A two-electron GaAs quantum dot in a magnetic field

Two electrons move in a continuous plane with ħω₀ = 0.5 meV of parabolic confinement and a perpendicular field of 0.4 T. GaAs is modelled by one band with m* = 0.067, dielectric constant 12.4 and |g*| = 0.44, taking 1 hartree = 27211.4 meV and μ_B = 0.057884 meV/T as exact. Is the ground state a singlet or a triplet?

Bounds on ε, on energies and on the fields at which levels change order are rounded outwards (lower ones down, upper ones up). Percentages come from the printed bounds.

In meV, ½ħω_c = 0.057884 × 0.4/0.067 = 0.345576, ħω = √(0.5² + 0.345576²) = 0.607802, and the effective hartree is 27211.4 × 0.067/12.4² = 11.8572. So the relative motion is p² + r²/4 + λ/r with λ = √(11.8572/0.607802) = 4.41682. If λ/r raises its lowest level of angular momentum m by ε, the energy is 0.607802(2 + m + ε) − 0.345576m, less 0.44 × 0.057884 × 0.4 = 0.010188 for the triplets of odd m. Only m ≥ 0 can win.

In the free state, Bazley gives ε ≥ min(λ/⟨r⟩, 2), and first order ε ≤ λ⟨r⟩/(2m + 1). The tangent 1/r ≥ 3/2a − r²/2a³ leaves an oscillator.
m | ⟨r⟩ | Bazley | a | tangent | first order
0 | √(π/2) | 2.000 | 2.2 | 3.0115 + 1(√0.1704 − 1), so 2.424 | 5.536
1 | (3/2)√(π/2) | 2.000 | 2.5 | 2.6501 + 2(√0.4346 − 1), so 1.968 | 2.768
2 | (15/8)√(π/2) | 1.879 | 2.8 | 2.3662 + 3(√0.5976 − 1), so 1.685 | 2.076

Now let f be that state times n powers of r. Rayleigh–Ritz gives upper bounds, and the inner projection λ/r ≥ λ|g⟩⟨g|r|g⟩⁻¹⟨g|, on the functions g = (free Hamiltonian − energy)f, gives lower ones.
m | at λ = 0 | simple bounds | n = 8
0 | 1.216 | [2.688, 4.581] | [3.07188, 3.07189]
1 | 1.468 | [2.683, 3.151] | [2.87067, 2.87068]
2 | 1.740 | [2.882, 3.002] | [2.89048, 2.89049]
The tangent at a = 3.1 puts m = 3 above 2.899 even with the Zeeman term, and rises by about 0.16 for each further m. So the ground state is the m = 1 triplet, with the m = 2 singlet 0.01980 to 0.01982 meV higher. Of the listed m, the simple bounds would leave m = 0, 1 and 2 open.

The first five m have these energies at other fields, where a higher m may lie lower.
B (T) | ħω | λ | m = 0 | m = 1 | m = 2 | m = 3 | m = 4
0 | √(0.25 + 0²) = 0.5000 | 4.870 | [2.635, 2.636] | [2.754, 2.755] | [3.034, 3.035] | [3.395, 3.396] | [3.798, 3.799]
0.1 | √(0.25 + 0.08639²) = 0.5074 | 4.834 | [2.666, 2.667] | [2.698, 2.699] | [2.900, 2.901] | [3.177, 3.178] | [3.503, 3.504]
0.2 | √(0.25 + 0.1728²) = 0.5290 | 4.734 | [2.754, 2.755] | [2.704, 2.705] | [2.837, 2.838] | [3.044, 3.045] | [3.305, 3.306]
0.6 | √(0.25 + 0.5184²) = 0.7202 | 4.058 | [3.512, 3.513] | [3.172, 3.173] | [3.104, 3.105] | [3.115, 3.116] | [3.212, 3.213]
0.8 | √(0.25 + 0.69115²) = 0.85305 | 3.728 | [4.016, 4.017] | [3.548, 3.549] | [3.410, 3.411] | [3.357, 3.358] | [3.407, 3.408]
1.2 | √(0.25 + 1.037²) = 1.151 | 3.210 | [5.103, 5.104] | [4.397, 4.398] | [4.150, 4.151] | [4.000, 4.001] | [3.988, 3.989]

These selected pairs of levels provably change order:
m | n | between (T) | width/upper end | time
0 and 1 | 2 | not resolved | – | –
0 and 1 | 3 | 0.1341 and 0.1418 | 5.4% | 0.26 s
0 and 1 | 4 | 0.13887 and 0.13889 | 0.014% | 0.23 s
1 and 3 | 8 | 0.52792 and 0.52793 | 0.0019% | 0.25 s
1 and 2 | 8 | 0.44131 and 0.44132 | 0.0023% | 0.24 s